He⁺ in an anisotropic trap, m = 1: finding a lower bound with a short, complete proof

An electron moves at distance r from a charge 2 fixed at the origin, and at distance ρ from the z axis. A harmonic trap centred on the origin has frequency 0.08 along z and 0.3 across. E is the lowest level with angular momentum 1 about the z axis. In atomic units
  H = −∇²/2 + V, with V = −2/r + 9ρ²/200 + 2z²/625.
A large variational calculation gives a computed E, which guides the searches but is not used in the proofs. The task is to prove a lower bound without a basis set, and to find an upper bound.

The configurations are 0 ≤ ρ ≤ r, and V = −2/r + 2r²/625 + 209ρ²/5000. The lowest state is unique and has no nodes beyond those that its symmetry forces, so it is χ times a function of r and ρ, where χ = x + iy. As ∇²χ = 0, ∇²(χf) = χΔf, where Δf = ∇²f + 2∇χ·∇f/χ. Then
  |∇r|² = 1, |∇ρ|² = 1, ∇r·∇ρ = ρ/r, Δr = 4/r, Δρ = 3/ρ.

The local energy of φ = χ exp(−S) is
  W = Hφ/φ = V + ΔS/2 − |∇S|²/2.
For any state ψ of this form, integration by parts gives ⟨ψ|H − W|ψ⟩ = ∫|∇ψ − ψ∇φ/φ|²/2 ≥ 0, so E ≥ inf W (Barta's inequality). Here S must be finite inside the region. It may have cusps, but no kink across a surface, which would add a delta function to W. To be checked by hand, the proof must be short, so allow at most 20 terms in the numerator of W minus a constant, as one fraction in r and ρ. Limits are for ε → 0⁺. Proved bounds are rounded outwards.

A beam search adds simple terms to S one at a time, within that limit, with constants sized from the variational calculation. At each step it keeps up to three forms of S, judged by their gap to the computed E and the length of the numerator, and in all it tries about 100. The steps below retrace the start of the winning form, and show in hindsight that all but the last fall short of the final bound. Each new term is compared with others that are picked afterwards, from those that do clearly worse, or from the best few of those that are too long for the search.

Start with S = αr, for which
  W = 2(α − 1)/r − α²/2 + 2r²/625 + 209ρ²/5000.
A search over simple configurations finds one that bounds inf W from above.
  At r = 2, ρ = 1 (at 30° to the axis), W is W₁ = −α²/2 + α − 4727/5000.
So inf W ≤ W₁ = −2227/5000 − (α − 1)²/2. Whatever the coefficients, that is at most −0.44.

Some candidates for a term βf, with all the coefficients optimized (computed):
  f | terms in the numerator | best β | inf W
  (r² − ρ²)²/(1 + r)² | 28 | −0.040 | −0.419
  ln(2 + r² − ρ²) | 16 | −0.12 | −0.438
  ρ² | 5 | 0.037 | −0.355
  ρ²/(3 + ρ) | 18 | 0.16 | −0.370
Another candidate within the limit, rρ²/(2 + r), does better at this step. But the winning form has f = ρ², for which Δf = 8, so that S = αr + βρ².
The winning form has two more terms, ρ²/(5 + r) and r² − ρ², which raise inf W to about −0.3111 (computed). But no short proof is found beyond this step, so stop here.
This step's optimum has α ≈ 1.08 and β ≈ 0.0368. To leave room to round the coefficients, aim for E ≥ −0.36.

Round the coefficients to fractions one at a time, optimizing the rest again. Repeat with larger denominators, and keep the shortest proof found. With S = r + ρ²/15,
  ∂S/∂r = 1
  ∂S/∂ρ = 2ρ/15
  ΔS = 4/r + 8/15
Multiply W + 0.36 by D = 45000r, which is positive, one part at a time:
  D(V + 0.36) = −90000 + 16200r + 144r³ + 1881rρ²
  DΔS/2 = 90000 + 12000r
  D|∇S|²/2 = 22500r + 6000ρ² + 400rρ²
  N = D(W + 0.36) = 5700r − 6000ρ² + 144r³ + 1481rρ²
Put r = ρ + v, with ρ ≥ 0 and v ≥ 0. Then
  N = 5700ρ + 5700v − 6000ρ² + 1625ρ³ + 1913ρ²v + 432ρv² + 144v³
Rounding each coefficient down gives N ≥ 2Q, where
  Q = 2850ρ + 2850v − 3000ρ² + 810ρ³ + 955ρ²v + 216ρv² + 72v³ = 610ρ(2 − ρ)² + 8ρ(7 − 5ρ)² + 18ρ + 2850v + 955ρ²v + 216ρv² + 72v³
In the final forms, every term is a product of squares and of factors that are nonnegative in the allowed ranges, so W ≥ −0.36 everywhere, and E ≥ −0.36.

For an upper bound, try ψ = χP exp(−S), with S = αr and P a polynomial. With the parameters optimized (computed), a constant polynomial gives −0.2932.
For one more term in it, eight candidates are tried. The best, and a few of those that do clearly worse, would give:
  ρ²: −0.3040
  r³: −0.3004
  r²: −0.3029
Keep ρ².

Take S = 7r/6 and P = 32 − ρ². By the variational principle E ≤ ⟨WP² + |∇P|²/2⟩/⟨P²⟩, where ⟨X⟩ is the mean of X with weight |χ|² exp(−2S). Here
  W = V + ΔS/2 − |∇S|²/2 = 1/(3r) − 49/72 + 2r²/625 + 209ρ²/5000
  P² = 1024 − 64ρ² + ρ⁴
  |∇P|²/2 = 2ρ²
Averaged over directions with weight |χ|², ρ² → 4r²/5, ρ⁴ → 24r⁴/35 and ρ⁶ → 64r⁶/105. The radial integral has the weight r⁴, with r from 0 to ∞. Every integrand is then a polynomial times an exponential, and ∫rⁿ exp(−kr) = n!/kⁿ⁺¹. This gives ⟨1/r⟩ = 7/12, ⟨ρ²/r⟩ = 12/7, ⟨r²⟩ = 270/49, ⟨ρ²⟩ = 216/49, ⟨ρ⁴/r⟩ = 3888/343, ⟨r²ρ²⟩ ≈ 45.34, ⟨ρ⁴⟩ ≈ 38.86, ⟨r²ρ⁴⟩ ≈ 642.4 and ⟨ρ⁶⟩ ≈ 571.1.
With the exact means, ⟨P²⟩ ≈ 780.74 and ⟨WP² + |∇P|²/2⟩ ≈ −236.79, which proves E ≤ −0.3032.

Together, −0.36 ≤ E ≤ −0.3032, a window of 0.0568.